22 + 5 unequal charges on the sphere S³ with the Coulomb repulsion 1/r

27 classical particles lie on the unit sphere in ℝ⁴: 22 of kind A with charge q = 1 and 5 of kind B with charge q = 3. A pair at chord distance r has the energy qq′ times 1/r. Enclose the lowest total energy E₀.

Bounds are rounded outwards (lower ones down, upper ones up). Unless stated otherwise, gaps come from the printed bounds.

With t = x·y = 1 − r²/2, two unit charges have f(t) = 1/(2 − 2t)^(1/2). The zonal polynomials of S³ are P₁ = t, P₂ = (4t² − 1)/3, P₃ = 2t³ − t, P₄ = (16t⁴ − 12t² + 1)/5, … By the addition theorem, Σ_ij z_i z_j P_k(t_ij) ≥ 0 for any weights z.

First take z = q. Then any h = Σ c_k P_k ≤ f with c₁, c₂, … ≥ 0 gives E₀ ≥ [1369c₀ − 67h(1)]/2, as Σq = 37 and Σq² = 67. That is the Delsarte–Yudin problem for M = 1369/67 ≈ 20.433 equal particles. If their low multipoles vanished, a particle's partners would have Σ t^j = M⟨t^j⟩ − 1, with the uniform average ⟨t^j⟩, that is −1, 4.1082, −1, 1.5541, −1, 0.5963, … The best h of degree m touches f at the nodes t of their Gauss or Radau rule, with weights w, and proves 33.5 Σ w f. The table uses the unrounded t and w.
m | t (w) | f(t) | lower bound
1 | −0.051 (19.43) | 0.6896 | 448.9
2 | −1 (3.66), 0.169 (15.77) | 0.5000, 0.7755 | 471.0
3 | −0.556 (8.75), 0.362 (10.68) | 0.5668, 0.8853 | 482.96
4 | −1 (1.04), −0.402 (9.27), 0.414 (9.12) | 0.5000, 0.5971, 0.9238 | 485.08
5 | −0.961 (1.26), −0.388 (9.15), 0.417 (9.03) | 0.5049, 0.6002, 0.9258 | 485.15

A single h touches f at the same t for all pairs, whatever their charges. Instead give pairs of the kinds a and b their own h_ab = c_ab + Σ G_k[a, b] P_k ≤ f. If the matrices G_k are positive semidefinite, each multipole term T_k = ½ Σ_ij q_i q_j G_k[a_i, a_j] P_k(t_ij) is nonnegative, and E is a constant plus Σ_pairs qq′(f − h_ab) + Σ T_k. A certificate of degree 4, checked in interval arithmetic, is
h_AA = 0.80219 + 0.5276 P₁ + 0.3543 P₂ + 0.2071 P₃ + 0.0782 P₄
h_AB = 0.79295 + 0.4835 P₁ + 0.2863 P₂ + 0.132 P₃ + 0.0347 P₄
h_BB = 0.78044 + 0.4431 P₁ + 0.2314 P₂ + 0.0842 P₃ + 0.0154 P₄
The G_k pass an exact positivity test, with determinants 7.3×10⁻⁶, 1.7×10⁻⁵, 1.4×10⁻⁵, 1.9×10⁻⁷. The constant is qq′c_ab for each pair, less ½q² Σ_k G_k[a, a] for each particle:
E₀ ≥ 231 × 0.80219 + 330 × 0.79295 + 90 × 0.78044 − 11 × 1.1672 − 22.5 × 0.7741 = 486.96254.

Semidefinite programs give the best certificates. The middle columns are the dual optimum's nearest shell with at least 0.05 partners, as t (partners), and are uncertified.
degree | A around A | A around B | B around B | lower bound | seconds
1 | −0.006 (21) | −0.063 (22) | −0.124 (4) | 449.1 | 0.07
2 | 0.238 (17.49) | 0.148 (16.87) | 0.049 (3.76) | 471.5 | 0.1
4 | 0.554 (8.54) | 0.357 (11.26) | 0.163 (2.62) | 486.99 | 0.2
5 | 0.595 (6.99) | 0.381 (10.8) | 0.149 (2.66) | 488.013 | 0.2
6 | 0.596 (6.52) | 0.403 (10.74) | 0.186 (1.91) | 488.298 | 0.3
10 | 0.598 (6.45) | 0.403 (10.8) | 0.193 (1.83) | 488.315 | 0.5
18 | 0.598 (6.29) | 0.402 (11.22) | 0.192 (1.59) | 488.317 | 0.9

The best of 800 numerical descents has its nearest pairs in these ranges (up to four in a row).
pairs | t (partners) | energy of all such pairs
A around A | 0.66 to 0.42 (6.45), 0.36 to 0.32 (0.55), 0.15 to 0.12 (0.27), 0.04 to −0.31 (8.18) | 178.6605
A around B | 0.47 to 0.35 (10.4), −0.11 to −0.33 (7.6), −0.43 (0.8), −0.51 (0.8) | 250.4793
B around B | 0.22 to 0.19 (1.6), −0.42 (0.8), −0.48 to −0.51 (1.2), −0.92 (0.4) | 59.4614
So 488.317 ≤ E₀ ≤ 488.602. Relative to the correlation energy (the 63.98 saved over random positions), the gap is 5.4% with a single h of degree 5, and with matrices 62% at degree 1, 27% at 2, 2.5% at 4, 0.92% at 5, 0.48% at 6, 0.45% at 10 and 0.45% at 18.

From unrounded values, the last gap comes from f − h on AA pairs (30%), T₆ (23%), f − h on AB pairs (18%), T₇ (7%) and other terms, each no larger (22% in all). In the degree-18 certificate, the top eigenvectors of G₁, G₂, …, times the charges, weight a B 2.68, 2.25, 1.66, 0.91, 0.003, −1.34 times as much as an A, against the charge ratio 3.